Relaxation rate of a facilitated spin chain with a softened constraint

In equilibrium the sites of an infinite chain independently hold 0 or 1, with probabilities 2/3 and 1/3. Site i is redrawn at rate 1 if at least one of the sets {i − 1, i + 1}, {i − 1, i + 2}, {i − 1, i + 3} and {i + 1, i + 3} holds only 1's, and at rate 1/10 otherwise. Bound the generator's gap Δ.

All bounds are rounded outwards (lower ones down, upper ones up). The percentage width comes from the printed bounds, as does the percentage after “at least”, which is rounded down.

Minus the generator is H = Σhᵢ, where hᵢ = g(1 − average over site i), and the rate g depends on the context, which is written with a dot for that site. Comparison with independent sites gives Δ ≥ 1/10.

On 2 free sites (in parentheses) between fixed ones, the slowest blocks of H are
0(00,01,10,11)000: [[2,−1,−1,0], [−2,3,0,−1], [−2,0,3,−1], [0,−2,−2,4]]/30, eigenvalues 0, 1/10 (×2), 1/5
0(00,01,10,11)001 (and 2 more with this spectrum): [[2,−1,−1,0], [−2,3,0,−1], [−2,0,12,−10], [0,−2,−20,22]]/30, characteristic polynomial x(10x − 1)(50x² − 60x + 7), eigenvalues 0, 1/10, (6 − √22)/10, (6 + √22)/10
0(00,01,10,11)010 (and 3 more with this spectrum): [[2,−1,−1,0], [−2,12,0,−10], [−2,0,12,−10], [0,−20,−20,40]]/30, characteristic polynomial x(5x − 2)(5x² − 9x + 1), eigenvalues 0, (9 − √61)/10, 2/5, (9 + √61)/10
0(00,01,10,11)101: [[11,−10,−1,0], [−20,21,0,−1], [−2,0,12,−10], [0,−2,−20,22]]/30, eigenvalues 0, 1/10, 1, 11/10
0(00,01,10,11)111 (and 4 more with this spectrum): [[11,−10,−1,0], [−20,30,0,−10], [−2,0,12,−10], [0,−20,−20,40]]/30, characteristic polynomial x(x − 1)(10x² − 21x + 5), eigenvalues 0, (21 − √241)/20, 1, (21 + √241)/20

On 3 free sites, the slowest blocks of H are
0(000,001,010,011,100,101,110,111)000: [[3,−1,−1,0,−1,0,0,0], [−2,4,0,−1,0,−1,0,0], [−2,0,4,−1,0,0,−1,0], [0,−2,−2,5,0,0,0,−1], [−2,0,0,0,4,−1,−1,0], [0,−2,0,0,−2,14,0,−10], [0,0,−2,0,−2,0,5,−1], [0,0,0,−2,0,−20,−2,24]]/30, characteristic polynomial x(10x − 1)²(5x − 1)²(250x³ − 375x² + 110x − 8), eigenvalues 0, 1/10 (×2), 0.113, 1/5 (×2), 0.249, …
0(000,001,010,011,100,101,110,111)001: [[3,−1,−1,0,−1,0,0,0], [−2,4,0,−1,0,−1,0,0], [−2,0,13,−10,0,0,−1,0], [0,−2,−20,23,0,0,0,−1], [−2,0,0,0,4,−1,−1,0], [0,−2,0,0,−2,14,0,−10], [0,0,−2,0,−2,0,14,−10], [0,0,0,−2,0,−20,−20,42]]/30, eigenvalues 0, 1/10, 0.113, 0.145, 0.220, …

Upper bounds. A test function Σₓe^(ikx)uₓ gives Δ ≤ f/S, its Dirichlet form over its variance, per site. Below, [w] is 1 where the string w occurs and 0 elsewhere. For u = [0000] at k = 0, f sums probability × rate × |change|² over one direction of each move that contributes: 000(1→0)000 64/2187 × 1/15 × 16; 000(1→0)001 32/2187 × 1/15 × 9; 000(1→0)01 16/729 × 1/15 × 4; 000(1→0)100 32/2187 × 1/15 × 1; 000(1→0)101 16/2187 × 2/3 × 1; 000(1→0)110 16/2187 × 1/15 × 1; 000(1→0)111 8/2187 × 2/3 × 1; 100(1→0)000 32/2187 × 1/15 × 9; 100(1→0)001 16/2187 × 1/15 × 4; 100(1→0)01 8/729 × 1/15 × 1; 10(1→0)000 16/729 × 1/15 × 4; 10(1→0)001 8/729 × 1/15 × 1; 1(1→0)000 8/243 × 1/15 × 1. S is the Fourier sum of the covariances at all distances, and both come from unrounded values. The best few distinct bounds from each length of string, with k the best multiple of π/2 or π/3 for each u:
u | mean | covariance at distance 0, 1, … | k | S | f | Δ ≤
[0] | 2/3 | 2/9 | 0 | 2/9 | 34/405 | 17/45
[00] | 4/9 | 20/81, 8/81 | 0 | 4/9 | 4/45 | 1/5
[01] | 2/9 | 14/81, −4/81 | π | 22/81 | 46/405 | 23/55
[000] | 8/27 | 152/729, 80/729, 32/729 | 0 | 376/729 | 308/3645 | 77/470
[001] | 4/27 | 92/729, −16/729, −16/729 | π/2 | 124/729 | 232/3645 | 58/155
[0000] | 16/81 | 1040/6561, 608/6561, 320/6561, 128/6561 | 0 | 3152/6561 | 0.0749 | 0.156
[00000] | 32/243 | 0.114, 0.0704, 0.0412, 0.0217, … | 0 | 0.398 | 0.0684 | 0.172
[000000] | 64/729 | 0.0801, 0.0508, 0.0313, 0.0183, … | 0 | 0.308 | 0.0587 | 0.191
Optimizing u on 2, 3, 7, 9 sites (2, 4, 64, 256 parameters, 0.6 s) gives Δ ≤ 0.192, 0.160, 0.1379, 0.1377 at k = 0.

Lower bounds. Let εₘ be the least nonzero level of m consecutive terms with the worst fixed boundary. Terms more than 3 apart commute, so their products are ≥ 0, and ‖h‖ ≤ 1. Squaring the block and adding its translates, as Knabe did, then gives Δ ≥ (mεₘ − 3²)/(m − 3), which no length below makes positive. More flexibly, a semidefinite program makes Σᵢⱼhᵢhⱼ/(m − |i − j|) − γΣhᵢ/m + Y⊗1 − 1⊗Y ≥ 0 on the block, where Y acts on the excited states of m − 1 terms, within each class of strings that they connect. Over all translates Y cancels and only distant products are missing, so H² ≥ γH and Δ ≥ γ.
m | largest matrix | εₘ ≥ | that boundary | unknowns in Y | γ | seconds
4 | 16 | 1/10 | 0…000 | 448 | 0.0830 | 0.2
5 | 32 | 1/10 | 0…000 | 1920 | 0.1331 | 3
6 | 64 | 1/10 | 0…000 | 7936 | 0.1358 | 91
7 | 128 | 0.099999 | 0…000 | – | not run | 0.2
8 | 256 | 0.099999 | 0…000 | – | not run | 0.8

What mattered at m = 5. Each version of that inequality is limited by a worst block state (uncertified), whose products at distance 0, 1, … add up to about the best γ, in units of its energy. With Y = 0 it has 44, 38, 2, 11, 5% of its energy on successive terms, whereas Y forces equal shares.
version | % of its energy in the leading contexts | products by distance | γ
Y = 0 | 0·101: 18, 0·111: 17, 0·100: 16, 0·000: 15, the rest: 34 | 0.558, −0.209, 0.062, −0.506, 0.020 | none
no products beyond distance 3 | 0·000: 33, 0·001: 14, 0·010: 10, 1·000: 9, the rest: 34 | 0.283, −0.100, 0.030, −0.097 | 0.116
full | 0·000: 46, 0·001: 16, 0·010: 12, 1·000: 6, the rest: 20 | 0.184, −0.043, 0.019, −0.033, 0.006 | 0.1331

So 0.1358 ≤ Δ ≤ 0.1377, a width of 1.4% of the upper bound. The level ε₈ ≤ 0.100001, with ≈0, ≈0, ≈0, ≈0, ≈0, ≈0, ≈0, 100% of its energy on successive terms (averaged over its degenerate states), lies at least 26% below Δ: the ends put it inside the bulk gap.